Choosing moments to bound the energy of a C₁₄H₁₂ hydrocarbon with two hexagons in the Hubbard model

The molecule is C₁₄H₁₂, with the SMILES C=Cc1cccc2cccc(C=C)c12. Its 14 carbons, numbered in that order, have one π orbital each, and the 15 bonds are 1–2–…–13, 3–14, 7–14 and 11–14. The Hamiltonian is H = −t Σ hᵢⱼ + U Σ nᵢ↑nᵢ↓, where hᵢⱼ = Σσ (c†ᵢσ cⱼσ + h.c.) hops along a bond. Here t = 1 and U = 1.5, so energies are in units of t.

E₀ is the lowest energy of this finite lattice model with 14 π electrons. Which of nine families of constraints raise a lower bound on it most cheaply?

Bounds are rounded outwards (lower ones down, upper ones up). Unless stated otherwise, gaps and percentages come from the printed numbers.

The Hückel levels are ±2.416, ±1.802, ±1.600, ±1.247, ±1, ±0.776 and ±0.445, so 14 free electrons close a shell below a gap of 0.890, at a total of −18.57. With the interaction, the best determinant found gives E₀ ≤ −13.322, and a matrix-product state of bond dimension 200 gives E₀ ≤ −13.901. Their difference, 0.579, serves as the correlation energy.

A ground state makes the matrix ⟨A†B⟩ positive semidefinite for A, B in any list of operators, and has ⟨A†(Σnᵢ − 14)⟩ = 0, so the least ⟨H⟩ under these conditions is a lower bound. The first list has 1, cᵢσ, nᵢ, nᵢ↑nᵢ↓, cᵢ↑cᵢ↓, the spins Sᵢ and their adjoints. Averaging over spin rotations, particle–hole conjugation and the symmetry (1↔13, 2↔12, 3↔11, 4↔10, 5↔9, 6↔8) leaves 229 unknown moments, and the bound is −18.573, which up to rounding is no better than dropping the interaction. No state has the optimal moments found. They make atom 2 empty, single and double with probabilities p₀ = 0.000, p₁ = 1.000 and p₂ = 0.000, for which Cauchy–Schwarz limits √(⟨h₁₂⟩² + ⟨h₂₃⟩²) to √(8p₁)(√p₀ + √p₂) = 0.00, yet they have √(1.802² + 0.844²) = 1.99.

At atom 3 the equations of motion are
  [c₃↑, H] = −c₂↑ − c₄↑ − c₁₄↑ + 1.5n₃↓c₃↑,
  [n₃↓c₃↑, H] = 1.5n₃↓c₃↑ − (n₃↓c₂↑ − S⁻₃c₂↓ + c†₂↓c₃↑c₃↓) − (n₃↓c₄↑ − S⁻₃c₄↓ + c†₄↓c₃↑c₃↓) − (n₃↓c₁₄↑ − S⁻₃c₁₄↓ + c†₁₄↓c₃↑c₃↓).
They suggest some of these nine candidates, each taken together with adjoints, spin-rotated images and i ↔ j:
- Hubbard operators: nᵢ↓cᵢ↑ on the 14 atoms
- bond hops: c†ᵢσ cⱼσ′ on the 15 bonds
- bond pairs: cᵢσ cⱼσ′ on the 15 bonds
- spin-dressed electrons: Sᶻᵢcⱼ↑ + S⁻ᵢcⱼ↓ on the 15 bonds
- pair-dressed holes: c†ⱼ↓cᵢ↑cᵢ↓ on the 15 bonds
- spin-3/2 operators: S⁺ᵢcⱼ↓ on the 15 bonds
- spin twists: Sᵢ×Sⱼ on the 15 bonds
- distant hops: c†ᵢσ cₖσ′ on the 20 pairs i, k two bonds apart
- two-site density matrices: ρ ⪰ 0 on the 15 bonds

Each round tries every candidate left. The table gives the share of the remaining gap that it closes, and in brackets the moments that it adds. Of those that close at least 2% and a third of the round's largest share, the best per added moment is kept. A row ends when its family is kept. We stop after six rounds. Figures for sets whose bounds aren't printed use unrounded values.

candidate | round 1 | round 2 | round 3 | round 4 | round 5 | round 6
Hubbard operators | 93% (67) | 89% (59)
bond hops | 80% (303) | 70% (303) | 2% (303) | 5% (292) | <0.1% (292) | 6% (270)
bond pairs | 43% (112) | 23% (112) | 0% (112) | 0% (101) | 0% (101) | 6% (90)
spin-dressed electrons | 0% (194) | 46% (186) | 56% (276)
pair-dressed holes | 49% (177) | 24% (177) | 12% (267) | 11% (457) | 6% (457)
spin-3/2 operators | 0% (124) | 9% (116) | 0% (116) | 9% (85)
spin twists | 0% (56) | 16% (56) | 0% (56) | 2% (56) | 0% (56) | 0% (56)
distant hops | 0% (605) | 8% (605) | 0% (585) | 0.4% (546) | 0% (546) | 2% (535)
two-site density matrices | 34% (8)

round | added | moments | largest block | seconds for the kept set | E₀ ≥ | gap/correlation energy
1 | two-site density matrices | 237 | 9 | 0.2 | −16.974 | 531%
2 | Hubbard operators | 296 | 16 | 0.2 | −14.236 | 58%
3 | spin-dressed electrons | 572 | 32 | 0.6 | −14.050 | 26%
4 | spin-3/2 operators | 657 | 32 | 0.7 | −14.037 | 23%
5 | pair-dressed holes | 1114 | 48 | 1.7 | −14.029 | 22%
6 | bond pairs | 1204 | 48 | 1.9 | −14.021 | 21%

The spin-dressed electrons work together with the two-site density matrices: they raise the bound by under 0.001 in round 1, but by 1.420 in round 2. Once the Hubbard operators are in, the gain from bond hops falls from 2.162 to 0.007. Leaving one family out of the final set multiplies its gap by 1.02 (two-site density matrices), 2.9 (Hubbard operators), 2.2 (spin-dressed electrons), 1.05 (spin-3/2 operators), 1.14 (pair-dressed holes) and 1.07 (bond pairs).

Here are some uncertified moments of the optima found, beside the symmetry-averaged trial state's. Spin correlations are left out where the energy needn't fix them yet.

moment | round 1 | round 2 | round 6 | trial state
⟨n₁↑n₁↓⟩ | 0.105 | 0.141 | 0.162 | 0.167
⟨n₂↑n₂↓⟩ | 0.105 | 0.173 | 0.182 | 0.185
⟨n₃↑n₃↓⟩ | 0.048 | 0.177 | 0.197 | 0.208
⟨n₄↑n₄↓⟩ | 0.063 | 0.165 | 0.185 | 0.198
⟨n₅↑n₅↓⟩ | 0.063 | 0.175 | 0.189 | 0.199
⟨h₁₂⟩ | 1.628 | 1.652 | 1.687 | 1.712
⟨h₂₃⟩ | 1.109 | 0.883 | 0.839 | 0.808
⟨h₃₄⟩ | 1.158 | 1.196 | 1.245 | 1.279
⟨h₃,₁₄⟩ | 1.014 | 1.000 | 1.015 | 1.013
⟨h₄₅⟩ | 1.330 | 1.235 | 1.221 | 1.205
⟨S₁·S₂⟩ | – | – | −0.411 | −0.416
⟨S₂·S₃⟩ | – | – | −0.103 | −0.083
⟨S₃·S₄⟩ | – | – | −0.217 | −0.213
⟨S₃·S₁₄⟩ | – | – | −0.141 | −0.127

The mean occupations per one-electron orbital, each rounded on its own, are:

level | round 1 | round 2 | round 6 | trial state
−2.416 | 1.998 | 1.988 | 1.987 | 1.982
−1.802 | 1.993 | 1.979 | 1.978 | 1.974
−1.600 | 1.994 | 1.974 | 1.974 | 1.972
−1.247 | 1.982 | 1.958 | 1.958 | 1.961
−1.000 | 1.998 | 1.936 | 1.948 | 1.969
−0.776 | 1.993 | 1.900 | 1.931 | 1.941
−0.445 | 1.975 | 1.765 | 1.865 | 1.933
0.445 | 0.025 | 0.235 | 0.135 | 0.067
0.776 | 0.007 | 0.100 | 0.069 | 0.059
1.000 | 0.002 | 0.064 | 0.052 | 0.031
1.247 | 0.018 | 0.042 | 0.042 | 0.039
1.600 | 0.006 | 0.026 | 0.026 | 0.028
1.802 | 0.007 | 0.021 | 0.022 | 0.026
2.416 | 0.002 | 0.012 | 0.013 | 0.018

With the multipliers checked in interval arithmetic, the families kept give −14.021 ≤ E₀ ≤ −13.901. For other values of U, here is the bracket with the first list and Hubbard operators, and the share of it that one more family closes.

U | 1 | 2 | 4 | 8 | 16
E₀ ≤ | −15.328 | −12.599 | −8.626 | −4.865 | −2.525
E₀ ≥ | −15.492 | −13.136 | −9.871 | −6.354 | −3.562
bond hops | 0% | 0.2% | 2% | 2% | 1%
bond pairs | 0% | 0% | 0% | 0% | 0%
spin-dressed electrons | 54% | 56% | 52% | 52% | 56%
pair-dressed holes | 12% | 10% | 7% | 5% | 2%
spin-3/2 operators | 0% | 0% | 0% | 0% | 0%
spin twists | 0% | 0% | 0% | 0% | 0%
distant hops | 0% | 0% | 0% | 0% | 0%
two-site density matrices | 0% | 0% | 0% | 0% | 0%